Consistent marginals for a spin-(½, ½, 3/2, 3/2) Heisenberg strip with four sites, one square and three hexagons per cell

Each cell n ∈ ℤ has spins aₙ, bₙ, cₙ and dₙ of lengths ½, ½, 3/2 and 3/2 (ħ = 1), and

H = Σₙ [aₙ·bₙ + aₙ·aₙ₊₁ + bₙ·bₙ₊₁ + bₙ·dₙ + cₙ·aₙ₊₁ + dₙ·cₙ₊₁].

Bound the ground-state energy per cell, e, by requiring a cluster's density matrix to look translation invariant.

Gaps and percentages come from the printed, rounded numbers.

On the consecutive sites a₁, b₁, c₁, d₁, a₂, b₂, c₂ (written a₁…c₂), sharing each term equally among its copies gives

K = (1/2) (a₁·b₁ + a₂·b₂) + a₁·a₂ + b₁·b₂ + b₁·d₁ + c₁·a₂ + d₁·c₂,

whose translates add up to H. The lowest sectors of K begin at −6.092 for total spin ½ (29 multiplets), −6.579 for 3/2 (46) and −6.063 for 5/2 (45). So e ≥ −6.579 (bounds are verified and rounded outwards). Averaged over translations, the true state has the same reduced density matrix (marginal) on a₁b₁c₁ and a₂b₂c₂, and minimizing ⟨K⟩ under that condition raises the bound to −6.434. To see what matters, each row below requires one more operator to have the same mean on all its copies in the cluster. Each was picked for its gain and simplicity, from up to 13 tried at that step.

operator | copies' means in the previous optimal density matrix | e ≥ | part of the full gain so far
aₙ·cₙ | 0.72, 0.25 | −6.468 | 77%
bₙ·cₙ | −0.34, −0.74 | −6.435 | 99%

The multipliers of these conditions add terms that cancel between translates. Rounded, they give the certificate

K′ = 0.5 a₁·b₁ + 0.5 a₂·b₂ + a₁·a₂ + b₁·b₂ + b₁·d₁ + c₁·a₂ + d₁·c₂ + 0.33 a₁·c₁ − 0.33 a₂·c₂ + 0.16 b₁·c₁ − 0.16 b₂·c₂.

The lowest sectors of K′ begin at −6.429 for total spin ½, −6.436 for 3/2 and −5.848 for 5/2. So e ≥ −6.436. The last row's −6.435 uses the multipliers before rounding, and the full −6.434 uses all the conditions, in separate certificates.

Matrix-product states of bond dimension χ give e ≤ −5.057 (χ = 2), −5.626 (χ = 4), −5.922 (χ = 8), −6.011 (χ = 16) and −6.025 (χ = 32). The best product state found has −4.500, so the correlation energy is about 1.525. The table's three lower bounds impose no condition, equal means for the terms of H, and equal marginals. The gap from the third to −6.025 is given relative to the correlation energy.

best cluster tried of each length | states | no condition | terms of H | marginals | gap | time
a₁…c₂ | 1024 | −6.579 | −6.577 | −6.434 | 27% | 0.6 s
b₁…a₃ | 4096 | −6.410 | −6.398 | −6.375 | 23% | 2 s
a₁…a₃ | 8192 | −6.370 | −6.305 | −6.229 | 13% | 6 s

Hence −6.229 ≤ e ≤ −6.025. The lower bound comes from the marginals on a₁…a₃, by a separate certificate that is not printed. On a₁…a₃, operators outside H close 27% of the gap left at −6.305.

uncertified mean | optimum on 7 spins | on 9 | trial state
aₙ·bₙ | −0.256 | −0.268 | −0.231
aₙ·aₙ₊₁ | −0.281 | −0.289 | −0.238
bₙ·bₙ₊₁ | −0.432 | −0.377 | −0.238
bₙ·dₙ | −0.856 | −0.929 | −0.995
cₙ·aₙ₊₁ | −1.091 | −0.989 | −0.995
dₙ·cₙ₊₁ | −3.519 | −3.377 | −3.328
aₙ·cₙ | 0.435 | 0.499 | 0.442
bₙ·cₙ | −0.561 | −0.489 | −0.445

The optimum has entropy 2.45 bits on a₁…c₂ but 3.45 on a₁b₁c₁, a drop that no translation-invariant state can have. On a₁…a₃ the drop is 1.6 bits.